Free energy of a spin-3/2 Heisenberg cluster of five sites

Quantum spins a, b, c, d, e of size 3/2 have H = ΣJ S·S′ = 3 (a·e + b·e + c·e + d·e). With ħ and Boltzmann's constant 1, bound F = −T ln Z at T = 8.

Bounds are rounded outwards (lower ones down, upper ones up), and the gaps between them come from the printed numbers.

There are 4⁵ = 1024 states. With X = S(S + 1) = 15/4, the means mₙ of Hⁿ over them are m₁ = 0, m₂ = ΣJ²XX′/3 = (4×9×(15/4)²)/3 = 675/4 and, with no triangles, m₃ = −ΣJ³XX′/6 = −(4×27×(15/4)²)/6 = −2025/8. Exact integer traces give the next ones as 2224665/32, −5230575/16, 5068777095/128, −44351474265/128.

Adding angular momenta, 3 e·(a + b + c + d) ≥ −63/2, so H ≥ −63/2. Parallel spins give the ceiling 27.

Z/1024 is the mean over the spectrum of φ(x) = exp(−(1/8)x), whose derivatives alternate in sign. A Gauss, Radau or Lobatto rule replaces the spectrum by a few weighted nodes with the same first K moments. It fixes none, one or both of those two ends as nodes, and the others are the roots of an orthogonal polynomial. By Hermite's remainder it overestimates Z if it has a node at −63/2, and otherwise underestimates it.
K = 2: Radau gives (25/172) φ(−63/2) + (147/172) φ(75/14) ≈ 7.4550 + 0.4375, so F ≥ −71.980.
   Radau gives (108/133) φ(−25/4) + (25/133) φ(27) ≈ 1.774 + 0.006, so F ≤ −60.064.
K = 3: Lobatto gives 0.082643 φ(−63/2) + 0.7990 φ(−75/101) + 0.1184 φ(27) ≈ 4.2388 + 0.8767 + 0.0041, so F ≥ −68.517.
   Gauss, from the roots of 4x² + 6x − 675, gives 0.47118 φ((−3 − 3√301)/4) + 0.5288 φ((−3 + 3√301)/4) ≈ 2.6320 + 0.1142, so F ≤ −63.533.
K = 4: Radau, from the roots of 4600x² − 38082x − 535275, gives 0.046087 φ(−63/2) + 0.585005 φ(−7.41480) + 0.3689 φ(15.69) ≈ 2.3638 + 1.4780 + 0.0519, so F ≥ −66.327.
   Radau, from the roots of 3560x² + 43896x − 359775, gives 0.30244 φ(−17.958) + 0.6271 φ(5.628) + 0.07045 φ(27) ≈ 2.8544 + 0.3103 + 0.0024, so F ≤ −64.674.
K = 5: Lobatto, from the roots of 530344x² + 1031532x − 57686715, gives 0.032107 φ(−63/2) + 0.43243 φ(−11.447) + 0.48555 φ(9.502) + 0.049914 φ(27) ≈ 1.6468 + 1.8086 + 0.1480 + 0.0017, so F ≥ −65.711.
   Gauss, from the roots of x³ + 4.42437x² − 405.338x − 493.487, gives 0.174073 φ(−21.9023) + 0.58417 φ(−1.2059) + 0.2418 φ(18.68) ≈ 2.6899 + 0.6792 + 0.0234, so F ≤ −65.224.
K = 6: Radau, from the roots of x³ − 8.7877x² − 295.96x + 1043.9, gives 0.0233757 φ(−63/2) + 0.293456 φ(−15.2006) + 0.51441 φ(3.3233) + 0.16876 φ(20.665) ≈ 1.1989 + 1.9622 + 0.3395 + 0.0127, so F ≥ −65.505.
   Radau, from the roots of x³ + 17.431x² − 244.96x − 1807.9, gives 0.111894 φ(−24.4290) + 0.49230 φ(−5.7881) + 0.3591 φ(12.79) + 0.03673 φ(27) ≈ 2.3713 + 1.0150 + 0.0726 + 0.0013, so F ≤ −65.382.

Twenty traces took 0.4 s. Gaps are relative to −T ln 1024 − F, which is 9.99 at the last row's midpoint, and K = 11 is skipped.
K | F ≥ | F ≤ | gap
6 | −65.505 | −65.382 | 1.2%
7 | −65.459 | −65.430 | 0.29%
8 | −65.4480 | −65.4424 | 0.056%
9 | −65.44543 | −65.44445 | 0.0098%
10 | −65.44509 | −65.44493 | 0.0016%
12 | −65.4450241 | −65.4450213 | 2.8×10⁻⁵%
For the lower bound at K = 6, the bond-by-bond floor −45 gives −65.687.

Lieb's coherent-state bounds put Z/1024 between those of classical spins of lengths S and S + 1. On this tree they are products of sinh(u)/u over bonds, where u is |J|/T times the two lengths. The shorter spins have u = 27/32 (×4) and the longer ones 75/32 (×4), so −80.72 ≤ F ≤ −59.16.

The susceptibility has χT = tr M²e^(−H/T)/Z, with M = ΣSᶻ. The same rules bound that trace, on the spectrum weighted by M², and it is divided by the opposite bound on Z. The mean of M² over all states is ΣX/3 = 25/4, that of M²H is (2/9)ΣJXX′ = 75/2, and higher powers of H give 22725/16, 423495/32, 85003425/128, 341034705/64. With K = 12:
T | F ≥ | F ≤ | χT ≥ | χT ≤
32 | −224.465 | −224.464 | 5.273 | 5.274
16 | −116.177 | −116.176 | 4.714 | 4.715
8 | −65.446 | −65.445 | 4.621 | 4.622
4 | −44.336 | −44.334 | 5.855 | 5.859
2 | −36.66 | −36.58 | 7.26 | 7.71